Rydberg blockade on a 21-site patch of the Lieb lattice, at detuning Δ = 1

21 atoms sit on a square grid of spacing 1 (dots are empty):
  .  .  1  .  .
  .  .  2  .  .
  .  .  3  4  5
  6  .  7  .  .
  8  9 10 11 12
 13  . 14  . 15
 16 17 18 19 20
  .  . 21  .  .
A radius of 1.6 blockades 37 pairs. No such pair may be doubly excited. In units of half the Rabi frequency, H = −Σ σˣᵢ − Δk on the allowed configurations, where k counts excited atoms and Δ = 1. Bound the lowest energy E₀.

Bounds, including those on Hψ/ψ, ⟨k⟩ and the cliques' levels, are rounded outwards (lower ones down, upper ones up). Widths come from the printed bounds.

Keeping the blockade only inside the cliques {1,2}, {3,4,7}, {5}, {6,8,9}, {10,14}, {11,12,15}, {13,16,17}, {18,19,21}, {20} enlarges the space, which can only lower the energy. Each clique is then a superatom whose drive grows as √size, with lowest level −(1 + √(1 + 4×3))/2 > −2.303, −(1 + √(1 + 4×2))/2 = −2 and −(1 + √(1 + 4×1))/2 > −1.619, so E₀ ≥ −5×2.303 − 2×2 − 2×1.619 = −18.753.

Off-diagonal elements are ≤ 0, so E₀ ≥ min Hψ/ψ for any ψ > 0 (Barta). The N(k) configurations with k excitations leave at most F(k) atoms free to be excited. Take ψ = 0.86ᵏ. Then Hψ/ψ (last column) is lowest for an excited set that leaves the most free:
k | N | such a set | its free atoms | F | −k/0.86 − k − 0.86F ≥
0 | 1 | {} | {1…21} | 21 | −18.06
1 | 21 | {1} | {3…21} | 19 | −18.51
2 | 173 | {1,5} | {3,6…21} | 17 | −18.95
3 | 728 | {1,3,5} | {6,8…21} | 15 | −19.39
4 | 1707 | {1,3,5,6} | {10…21} | 12 | −18.98
5 | 2294 | {1,3,5,12,20} | {6,8,9,10,13,14,16,17,18,21} | 10 | −19.42
6 | 1766 | {1,3,5,6,10,12} | {13,16…21} | 7 | −19
7 | 755 | {1,3,5,6,10,12,20} | {13,16,17,18,21} | 5 | −19.44
8 | 166 | {1,3,5,6,10,12,13,20} | {18,21} | 2 | −19.03
9 | 15 | {1,3,5,6,10,12,13,18,20} | {} | 0 | −19.47
So this ψ gives E₀ ≥ −19.47. From above, ψ = 1.1ᵏ weights the rows by N×1.21ᵏ ≈ 1, 25.4, 253, 1290, 3659, 5950, 5542, 2867, 763, 83.4. The unrounded weights give ⟨k⟩ ≥ 5.332, so E₀ ≤ −(1 + 2/1.1)⟨k⟩ ≤ −15.02.

Now let ψ be any function of k. Barta gives E₀ ≥ −19.21 if every ratio r(k) = ψ(k+1)/ψ(k) has F(k)r(k) ≤ 19.21 − k − k/r(k−1). Rounding each down:
  r(0) = 19.21/21 → 0.914
  r(1) = (19.21 − 1 − 1/0.914)/19 → 0.9
  r(2) = (19.21 − 2 − 2/0.9)/17 → 0.881
  r(3) = (19.21 − 3 − 3/0.881)/15 → 0.853
  r(4) = (19.21 − 4 − 4/0.853)/12 → 0.876
  r(5) = (19.21 − 5 − 5/0.876)/10 → 0.85
  r(6) = (19.21 − 6 − 6/0.85)/7 → 0.878
  r(7) = (19.21 − 7 − 7/0.878)/5 → 0.847
  r(8) = (19.21 − 8 − 8/0.847)/2 → 0.882
and finally 19.21 − 9 − 9/0.882 ≈ 0.0059 ≥ 0. This is a tridiagonal eigenproblem with squared off-diagonals (k+1)F(k) = 21, 38, 51, 60, 60, 60, 49, 40, 18. Rayleigh's upper bound replaces F(k) by its mean (k+1)N(k+1)/N(k), giving 21, 2²×173/21 ≈ 33.0, 3²×728/173 ≈ 37.9, 4²×1707/728 ≈ 37.5, 5²×2294/1707 ≈ 33.6, 6²×1766/2294 ≈ 27.7, 7²×755/1766 ≈ 20.9, 8²×166/755 ≈ 14.1, 9²×15/166 ≈ 7.32.

Barta's and Rayleigh's bounds, each optimized separately, with parameters counted after symmetry and widths relative to the 7.1842 that driving provably gains below −9:
  ψ(k), from the two tridiagonal eigenvalues (9 parameters): [−19.2058, −15.1063], 57%
  a factor per excited atom (21 parameters, 0.2 s): [−17.7826, −16.1131], 23%
  × a function of k (29 parameters, 0.3 s): [−17.3708, −16.1185], 17%
  × a factor per free atom (44 parameters, 2 s): [−16.4869, −16.1756], 4.3%
  × pair factors at distance 2 in the blockade graph (93 parameters, 13 s): [−16.4088, −16.1768], 3.2%
  eigenvector (all 7626 configurations): [−16.1843, −16.1842]

Elsewhere ψ(k) gives [−4.72, −4.29] at Δ = −4, [−14.06, −10.91] at Δ = 0, [−25.55, −21.50] at Δ = 2 and [−180.91, −180.36] at Δ = 20. For large Δ the ends approach −9Δ − 18/Δ and −9Δ − 7.32/Δ.